Bound states of a network with four attractive vertices and three leads

The wires are BF, CE, DF of length 1; AB, AD of length 2; BC of length 3. Half-infinite leads start at D (two of them) and E. A continuous ψ has the energy ∫ψ′² + Σαψ(vertex)², with α = −1 at A, C, D and F; α = 2 at B and E. Count the levels λ = −κ² below the continuum, and bound them.

Bounds on λ and κ are rounded outwards (lower ones down, upper ones up), and for the supersolution κ coth κℓ is rounded down and κ/sinh κℓ up. Percentages and factors come from the printed bounds, and are rounded up.

For given vertex values, named after the vertices, the least energy is approached with ψ linear on the wires and nearly constant on the leads:

23B²/6 + C²/3 + D²/2 + 3E² + F² − AB − AD − 2BC/3 − 2BF − 2CE − 2DF
= 3(E − C/3)² + (1/2)(D − A − 2F)² − (1/2)(A + B + 2F)² + F² + (13/3)(B − C/13)² − (1/39)C².

With two negative squares, there are exactly two negative levels.

Cutting every wire at its midpoint lowers all levels, and forcing ψ = 0 at a vertex's neighbours raises the lowest. Either way, each attractive vertex is left at the centre of a star, whose κ solves one equation.

vertex | cut star | pinned star
A | κ[2 tanh(κ)] = 1, κ ≤ 0.772 | unbound: Σ1/ℓ = 1 ≥ 1
C | κ[tanh(κ/2) + tanh(3κ/2)] = 1, κ ≤ 0.816 | unbound: Σ1/ℓ = 4/3 ≥ 1
D | κ[2 + tanh(κ/2) + tanh(κ)] = 1, κ ≤ 0.391 | unbound: Σ1/ℓ = 3/2 ≥ 1
F | κ[2 tanh(κ/2)] = 1, κ ≤ 1.044 | unbound: Σ1/ℓ = 2 ≥ 1

So λ₁ ≥ −1.09. No pinned star binds, though the network does.

For given vertex values, the least energy plus κ²∫ψ² is a quadratic form. Its matrix Q has the diagonal α + κ×(leads) + Σκ coth κℓ and the off-diagonals −κ/sinh κℓ. At κ = 0.54, (κ coth κℓ, κ/sinh κℓ) is (1.095, 0.954) for ℓ = 1; (0.680, 0.415) for ℓ = 2; (0.584, 0.223) for ℓ = 3. Rounded down and applied to (50, 13, 9, 29, 3, 34), Q gives

A: 0.360×50 − 0.415×(13 + 29) = 0.57
B: 4.359×13 − 0.415×50 − 0.223×9 − 0.954×34 = 1.474
C: 0.679×9 − 0.223×13 − 0.954×3 = 0.35
D: 1.855×29 − 0.415×50 − 0.954×34 = 0.609
E: 3.635×3 − 0.954×9 = 2.319
F: 1.190×34 − 0.954×(13 + 29) = 0.392

Such a positive vector with no negative row (a supersolution) makes Q positive semidefinite, so λ₁ ≥ −0.2916. In general Q has one negative pivot for each level below −κ². Take the pivots from A to F.

At κ = 0.529 they are 0.348, 3.84, 0.653, 1.26, 2.22, 0.0020, and at 0.528 the negative one is F's −0.0054, so −0.2799 ≤ λ₁ ≤ −0.2787.
At κ = 0.0954 they are 0.012, −16.6, 0.352, 4.98, 0.00022, 0.769, and at 0.0953 the negative ones are B's −17 and E's −0.00018, so −0.009102 ≤ λ₂ ≤ −0.009082.

Against those upper bounds, κ² of the deepest cut stars overstates the binding energies by at most a factor of 4.0 and a factor of 74, and the supersolution, with κ set just above the numerical ground state's, overstates the first by at most 4.7%.

With R the inverse of the zero-energy form's matrix, changing one α by −1/Rᵥᵥ makes that form singular, and a level passes through zero.

vertex | α | Rᵥᵥ | the count becomes
A | −1 | 2 | 3 for α < −3/2
B | 2 | 0 | 2 for every α
C | −1 | −39 | 1 for α ≥ −38/39 ≈ −0.974
D | −1 | 0 | 2 for every α
E | 2 | −4 | 1 for α ≥ 9/4
F | −1 | 1 | 3 for α < −2